Proving Temple's hypothesis for ¹A₁, ³B₂ and ¹B₂ in He₂H₂⁴⁺ (triangle with a long tail, R = 1.5 bohr)

Two electrons move in the continuum around fixed nuclei: He(1), He(2) and H(1) form an equilateral triangle of side R, and H(2) is a distance 2R beyond H(1), on the line from the triangle's centre, where R = 1.5. In atomic units Ĥ = h₁ + h₂ + 1/r₁₂, with h = −∇²/2 − 2/r_He(1) − 2/r_He(2) − 1/r_H(1) − 1/r_H(2). Energies omit the nuclear repulsion, 2·2/1.5 + 4/1.5 + 1/3 + 2·2/4.364 ≈ 6.583. The point group is C2v, with He(1) at (0, 0.75, −0.93), He(2) at (0, −0.75, −0.93), H(1) at (0, 0, 0.37) and H(2) at (0, 0, 3.37). In each of the sectors ¹A₁ (totally symmetric), ³B₂ (transforming like y) and ¹B₂, the levels are E₀ ≤ E₁ ≤ …, with each multiplet counted once. How much repulsion must a bound on E₁ keep for Temple's inequality to bound E₀?

Bounds are rounded outwards (lower ones and ρ down, upper ones up). Gaps and widths come from the printed numbers, and the gaps are rounded up.

For a normalized ψ of K symmetrized correlated Gaussians, λ = ⟨Ĥ⟩ is an upper bound and r = (Ĥ − λ)ψ is the residual. If λ < ρ ≤ E₁, then (Ĥ − E₀)(Ĥ − ρ) ≥ 0, which gives Temple's E₀ ≥ λ − ‖r‖²/(ρ − λ). Even with half its kinetic energy, h is certified to stay above −7.2. So with T the electrons' kinetic energy and any s > 0, Ĥ + c ≥ (T + s)/2 for c = 14.4 + s/2. Dividing the product by Ĥ + c discounts the residual's short wavelengths, and gives the weighted bound E₀ ≥ λ − μ(ρ + c)/(ρ − λ) for a certified μ ≥ 2⟨r|(T + s)⁻¹|r⟩. Both norms are rounded up far enough to cover the rounding of λ.

The states of h below −0.87 are counted by the eigenvalues above 1 of its Birman–Schwinger kernel. Expanding that in 2024 Sturmians, with a bound on the rest, shows that eigenvalue number 29 is at most 0.982, so there are only 28: 12×a₁ + 7×b₂ + 6×b₁ + 3×a₂. Gaussian orbitals |i⟩ approximate those, and 2×b₁ + 4×a₁ + 2×b₂ + a₂ more allow for correlation. Bounds on their residuals prove h ≥ Σ eᵢ|i⟩⟨i| − 0.87(1 − P), where P projects on all 37. These are the main ones used below, with their radius about the centre of charge, their mean inverse distance from each kind of centre (which shows where they sit) and their e:

orbital | √⟨r²⟩ | ⟨1/r_He(1)⟩ | ⟨1/r_H(1)⟩ | ⟨1/r_H(2)⟩ | e
1a₁ | 1.26 | 1.36 | 0.79 | 0.24 | −4.621
1b₂ | 1.44 | 1.45 | 0.65 | 0.23 | −3.682
2a₁ | 1.32 | 0.73 | 1.31 | 0.31 | −2.855
3a₁ | 2.5 | 0.53 | 0.50 | 0.35 | −1.983
4a₁ | 2.4 | 0.58 | 0.50 | 0.41 | −1.807
2b₂ | 2.1 | 0.56 | 0.60 | 0.30 | −1.774
3b₂ | 3.0 | 0.53 | 0.39 | 0.19 | −1.527
7a₁ | 3.3 | 0.37 | 0.45 | 0.56 | −1.310

Without repulsion a configuration has its bare energy, the sum of its e. A state with an electron outside P is only known to lie above −4.621 − 0.87 = −5.491, a ceiling on every bound from these orbitals. Bazley's projection restores part of the repulsion: by Cauchy–Schwarz, 1/r₁₂ is at least the operator that is (Q r₁₂ Q)⁻¹ on a set Q of configurations and 0 elsewhere, so that replacement lowers every level. A bound is set either by an eigenvalue of the matrix inside Q or by something left outside. Q starts from the lowest two configurations. Each later step adds the lowest one outside if that holds the bound down, and otherwise the one that gains most at that step. The first few give a certificate: with their bare energies D on a diagonal and a rounded matrix M ≥ Q r₁₂ Q, completing squares in D + M⁻¹ − x leaves as many negative ones as there are eigenvalues below x. That is done with the exact M⁻¹ and shown rounded, without terms under 0.0005, and rounding M and x can leave it a little below the table's row for the same configurations. The conclusions use each table's last row, and not these short certificates. Each table also shows how far below λ the two bounds on E₀ fall with that ρ, rounded up.

¹A₁ has 16·17/2 (a₁⊗a₁) + 9·10/2 (b₂⊗b₂) + 8·9/2 (b₁⊗b₁) + 4·5/2 (a₂⊗a₂) = 227 configurations. With K = 256 (49 s), λ = −8.2746995, ‖r‖² = 0.0705, s = 2, c = 15.4 and μ = 1.99×10⁻⁶.

added to Q | its bare energy | ρ set by | ρ | ρ − λ | Temple gap | weighted gap
nothing |  | 1a₁ 2a₁ | −7.476 | 0.7986995 | 0.0883 | 0.0000198
(1a₁)² | −4.621 − 4.621 = −9.242 | 1a₁ 2a₁ | −7.476 | 0.7986995 | 0.0883 | 0.0000198
1a₁ 2a₁ | −4.621 − 2.855 = −7.476 | (1b₂)² | −7.364 | 0.9106995 | 0.0775 | 0.0000176
(1b₂)² | −3.682 − 3.682 = −7.364 | Q's matrix | −6.843 | 1.4316995 | 0.0493 | 0.0000119
1a₁ 7a₁ | −4.621 − 1.310 = −5.931 | Q's matrix | −6.836 | 1.4386995 | 0.0491 | 0.0000119
(2a₁)² | −2.855 − 2.855 = −5.710 | Q's matrix | −6.829 | 1.4456995 | 0.0488 | 0.0000118
1a₁ 4a₁ | −4.621 − 1.807 = −6.428 | Q's matrix | −6.825 | 1.4496995 | 0.0487 | 0.0000118
all 227 |  | Q's matrix | −6.786 | 1.4886995 | 0.0474 | 0.0000116

Dropping the repulsion already gives ρ > λ. For the first three, with x = −6.844:

rows of M | rows of M⁻¹, to four decimals | diagonal of D + M⁻¹ − x
1.235  −0.088  −0.336 | 0.8702  0.0614  0.2063 | −1.5278
−0.088  1.562  −0.094 | 0.0614  0.6471  0.0564 | 0.0151
−0.336  −0.094  1.445 | 0.2063  0.0564  0.7437 | 0.2237

The quadratic form is about −1.528(v₁ − 0.040v₂ − 0.135v₃)² + 0.252(v₃ + 0.257v₂)² + 0.0009v₂². Outside Q nothing is below 1a₁ 3a₁ at −6.604, so E₁ ≥ −6.844, against the table's −6.843.

³B₂ has 16·9 (a₁⊗b₂) + 8·4 (b₁⊗a₂) = 176 configurations. With K = 256 (50 s), λ = −7.64527347, ‖r‖² = 0.0735, s = 5, c = 16.9 and μ = 1.36×10⁻⁶.

added to Q | its bare energy | ρ set by | ρ | ρ − λ | Temple gap | weighted gap
nothing |  | 1b₂ 2a₁ | −6.537 | 1.10827347 | 0.0664 | 0.00001272
1a₁ 1b₂ | −4.621 − 3.682 = −8.303 | 1b₂ 2a₁ | −6.537 | 1.10827347 | 0.0664 | 0.00001272
1b₂ 2a₁ | −3.682 − 2.855 = −6.537 | 1a₁ 2b₂ | −6.395 | 1.25027347 | 0.0588 | 0.00001143
1a₁ 2b₂ | −4.621 − 1.774 = −6.395 | 1a₁ 3b₂ | −6.148 | 1.49727347 | 0.0491 | 0.00000977
1a₁ 3b₂ | −4.621 − 1.527 = −6.148 | Q's matrix | −6.012 | 1.63327347 | 0.0451 | 0.00000907
1b₂ 7a₁ | −3.682 − 1.310 = −4.992 | Q's matrix | −6.008 | 1.63727347 | 0.0449 | 0.00000905
2a₁ 3b₂ | −2.855 − 1.527 = −4.382 | Q's matrix | −6.005 | 1.64027347 | 0.0449 | 0.00000904
all 176 |  | Q's matrix | −5.980 | 1.66527347 | 0.0442 | 0.00000892

Dropping the repulsion already gives ρ > λ. For the first three, with x = −6.013:

rows of M | rows of M⁻¹, to four decimals | diagonal of D + M⁻¹ − x
1.694  −0.016  −0.139 | 0.5932  0.0031  0.0342 | −1.6968
−0.016  1.851  0.110 | 0.0031  0.5417  −0.0246 | 0.0177
−0.139  0.110  2.401 | 0.0342  −0.0246  0.4196 | 0.0376

The quadratic form is about −1.697(v₁ − 0.002v₂ − 0.020v₃)² + 0.0383(v₃ − 0.642v₂)² + 0.0020v₂². Outside Q nothing is below 1a₁ 3b₂ at −6.148, so E₁ ≥ −6.148.

¹B₂ has 16·9 (a₁⊗b₂) + 8·4 (b₁⊗a₂) = 176 configurations. With K = 256 (44 s), λ = −7.1033947, ‖r‖² = 0.0874, s = 5, c = 16.9 and μ = 3.69×10⁻⁶.

added to Q | its bare energy | ρ set by | ρ | ρ − λ | Temple gap | weighted gap
nothing |  | 1b₂ 2a₁ | −6.537 | 0.5663947 | 0.155 | 0.0000676
1a₁ 1b₂ | −4.621 − 3.682 = −8.303 | 1b₂ 2a₁ | −6.537 | 0.5663947 | 0.155 | 0.0000676
1b₂ 2a₁ | −3.682 − 2.855 = −6.537 | 1a₁ 2b₂ | −6.395 | 0.7083947 | 0.124 | 0.0000548
1a₁ 2b₂ | −4.621 − 1.774 = −6.395 | 1a₁ 3b₂ | −6.148 | 0.9553947 | 0.0915 | 0.0000416
1a₁ 3b₂ | −4.621 − 1.527 = −6.148 | Q's matrix | −6.034 | 1.0693947 | 0.0818 | 0.0000375
1b₂ 7a₁ | −3.682 − 1.310 = −4.992 | Q's matrix | −6.031 | 1.0723947 | 0.0815 | 0.0000374
1b₂ 3a₁ | −3.682 − 1.983 = −5.665 | Q's matrix | −6.028 | 1.0753947 | 0.0813 | 0.0000374
all 176 |  | Q's matrix | −6.008 | 1.0953947 | 0.0798 | 0.0000367

Dropping the repulsion already gives ρ > λ. For the first three, with x = −6.035:

rows of M | rows of M⁻¹, to four decimals | diagonal of D + M⁻¹ − x
1.022  −0.149  −0.154 | 1.0036  0.0943  0.0756 | −1.2644
−0.149  1.802  −0.269 | 0.0943  0.5733  0.0709 | 0.0713
−0.154  −0.269  2.380 | 0.0756  0.0709  0.4331 | 0.0731

The quadratic form is about −1.264(v₁ − 0.075v₂ − 0.060v₃)² + 0.0783(v₂ + 0.977v₃)² + 0.0028v₃². Outside Q nothing is below 1a₁ 3b₂ at −6.148, so E₁ ≥ −6.148.

Below, E₀ is enclosed by λ and the smallest gap. Separate Ritz calculations bound E₁ from above. The width of E₀'s enclosure is given relative to the ionization energy (the ion's ground energy, from a separate trial function, less this level's upper bound: −4.617 + 8.274 = 3.657 for ¹A₁, −4.617 + 7.645 = 3.028 for ³B₂, −4.617 + 7.103 = 2.486 for ¹B₂).

sector | leading configurations of E₀ → E₁ (uncertified) | E₀ | width | E₁ | E₁ − E₀
¹A₁ | (1a₁)² (96%) → 1a₁ 2a₁ (86%) | [−8.2747111, −8.2746995] | 0.00032% | [−6.786, −6.741] | [1.488, 1.534]
³B₂ | 1a₁ 1b₂ (over 99%) → 1b₂ 2a₁ (51%) | [−7.64528239, −7.64527347] | 0.00029% | [−5.98, −5.959] | [1.665, 1.687]
¹B₂ | 1a₁ 1b₂ (95%) → 1a₁ 2b₂ (55%) | [−7.1034314, −7.1033947] | 0.0015% | [−6.008, −5.993] | [1.095, 1.111]

The second Ritz value of ψ's Gaussians, −5.951 in ³B₂ and −5.965 in ¹B₂, is above E₁ and would be a false ρ. The lowest triplet is ³B₂, as the same methods give ³A₁ ≥ −6.885, ³B₁ ≥ −6.400 and ³A₂ ≥ −5.744.